Lowest level of a polyomino of 15 squares with repulsive walls

· A B · · · · ·
C D E F G H I J
K L M · · · · ·
N · O · · · · ·

In the union of these 15 unit squares, a particle has the energy ∫|∇ψ|² + ∮αψ², so that ∂ψ/∂n + αψ = 0 on the boundary. Here α = 0.5 on every wall. Bound the lowest eigenvalue λ, in the continuum. How does λ respond to a change of one wall?

Bounds are rounded outwards (lower ones down, upper ones up). Gaps come from the printed bounds.

A constant ψ gives λ ≤ (0.5×26)/15 = 13/15. Along a straight run of squares, the energy per unit probability is at least the lowest level of an interval with the same length and end coefficients.

direction | runs | length | α at the ends | level ≥
along x | AB | 2 | 0.5, 0.5 | 0.4267
along x | CDEFGHIJ | 8 | 0.5, 0.5 | 0.0724
along x | KLM | 3 | 0.5, 0.5 | 0.2644
along x | N, O | 1 | 0.5, 0.5 | 0.9219
along y | ADL, CKN | 3 | 0.5, 0.5 | 0.2644
along y | BEMO | 4 | 0.5, 0.5 | 0.1850
along y | F, G, H, I, J | 1 | 0.5, 0.5 | 0.9219

No square's two runs are cheaper than E's, so slicing gives λ ≥ 0.2574.

From above, try a piecewise bilinear ψ with these corner values:

 · 11 14 11  ·  ·  ·  ·  ·
11 17 19 15  8  4  2  1  1
14 19 20 15  8  4  2  1  1
12 14 14 12  ·  ·  ·  ·  ·
 8  7  7  8  ·  ·  ·  ·  ·

Summed over A to O, ∫|∇ψ|² = (220 + 196 + 220 + 28 + 124 + 294 + 96 + 24 + 6 + 0 + 156 + 184 + 204 + 192 + 192)/6 = 356 and ∫ψ² = (8482 + 7930 + 8482 + 12670 + 10774 + 4908 + 1344 + 336 + 84 + 36 + 7908 + 10192 + 8472 + 3876 + 3876)/36 = 4965/2. The integral of ψ² is 7516/3 where α = 0.5. So λ ≤ 9652/14895 ≤ 0.6481.

Hersch's method gives each shared edge its own number p, and adds p∫ψ² over that edge to the energy on one side and −p∫ψ² on the other, which changes nothing in total. Each square then separates into intervals with these Robin coefficients at their ends (α at walls), and λ is at least the lowest square's level. The table gives each interval's two coefficients and its ground state, with rounded constants and coordinates measured within the square, and adds up the exact levels, each rounded down.

square | x ends: ground state | y ends: ground state | level ≥
A | (0.5, 0.05): cos(0.695x − 0.62) | (−0.239, 0.5): cos(0.361y + 0.59) | 0.4833 + 0.1300 = 0.6133
B | (−0.05, 0.5): cos(0.607x + 0.082) | (−0.15, 0.5): cos(0.496y + 0.29) | 0.3683 + 0.2458 = 0.6141
C | (0.5, −0.239): cos(0.361x − 0.95) | (0.05, 0.5): cos(0.695y − 0.072) | 0.1300 + 0.4833 = 0.6133
D | (0.239, 0.082): cos(0.554x − 0.41) | (0.082, 0.239): cos(0.554y − 0.15) | 0.3070 + 0.3070 = 0.6140
E | (−0.082, 0.555): cos(0.607x + 0.13) | (0.101, 0.15): cos(0.495y − 0.20) | 0.3679 + 0.2452 = 0.6131
F | (−0.555, 0.554): cosh(0.555(1−x) + 3.3) | (0.5, 0.5): cos(0.960y − 0.48) | −0.3086 + 0.9219 = 0.6133
G | (−0.554, 0.553): cosh(0.554(1−x) + 3.3) | (0.5, 0.5): cos(0.960y − 0.48) | −0.3075 + 0.9219 = 0.6144
H | (−0.553, 0.549): cosh(0.555(1−x) + 2.6) | (0.5, 0.5): cos(0.960y − 0.48) | −0.3080 + 0.9219 = 0.6139
I | (−0.549, 0.536): cosh(0.555(1−x) + 2.0) | (0.5, 0.5): cos(0.960y − 0.48) | −0.3086 + 0.9219 = 0.6133
J | (−0.536, 0.5): cosh(0.555(1−x) + 1.5) | (0.5, 0.5): cos(0.960y − 0.48) | −0.3077 + 0.9219 = 0.6142
K | (0.5, −0.17): cos(0.469x − 0.82) | (0.536, −0.05): cos(0.627y − 0.71) | 0.2203 + 0.3936 = 0.6139
L | (0.17, 0.121): cos(0.532x − 0.31) | (0.5, −0.082): cos(0.574y − 0.72) | 0.2835 + 0.3299 = 0.6134
M | (−0.121, 0.5): cos(0.531x + 0.22) | (0.536, −0.101): cos(0.576y − 0.75) | 0.2821 + 0.3316 = 0.6137
N | (0.5, 0.5): cos(0.960x − 0.48) | (0.5, −0.536): cosh(0.555y + 1.5) | 0.9219 − 0.3077 = 0.6142
O | (0.5, 0.5): cos(0.960x − 0.48) | (0.5, −0.536): cosh(0.555y + 1.5) | 0.9219 − 0.3077 = 0.6142

Hence λ ≥ 0.6131, set by E. Subdividing tightens this. Each row below uses the optimal p on its grid for the lower bound, and Rayleigh–Ritz with piecewise biquadratic functions for the upper one. Graded parts grow as 1:3:5:… from both ends.

parts per side | numbers p | functions | lower | upper | gap/upper | time
1 | 17 | 87 | 0.6137 | 0.6175 | 0.62% | 8 ms
2 equal | 94 | 293 | 0.6153 | 0.6170 | 0.28% | 20 ms
4 graded | 428 | 1065 | 0.61630 | 0.61678 | 0.078% | 40 ms
8 graded | 1816 | 4049 | 0.61660 | 0.61674 | 0.023% | 0.1 s
16 graded | 7472 | 15777 | 0.616692 | 0.616725 | 0.0054% | 0.6 s

With a single wall changed, the same two methods give these enclosures of λ, for seven of the 14 walls.

wall | α | lower | upper
right of N | 0.5 → 0 | 0.5906 | 0.5907
bottom of O | 0.5 → 0 | 0.5975 | 0.5976
bottom of L | 0.5 → 0 | 0.5652 | 0.5655
bottom of N | 0.5 → 0 | 0.5986 | 0.5988
left of O | 0.5 → 0 | 0.5892 | 0.5894
top of AB | 0.5 → 0 | 0.5167 | 0.5168
right of B | 0.5 → 0 | 0.5735 | 0.5737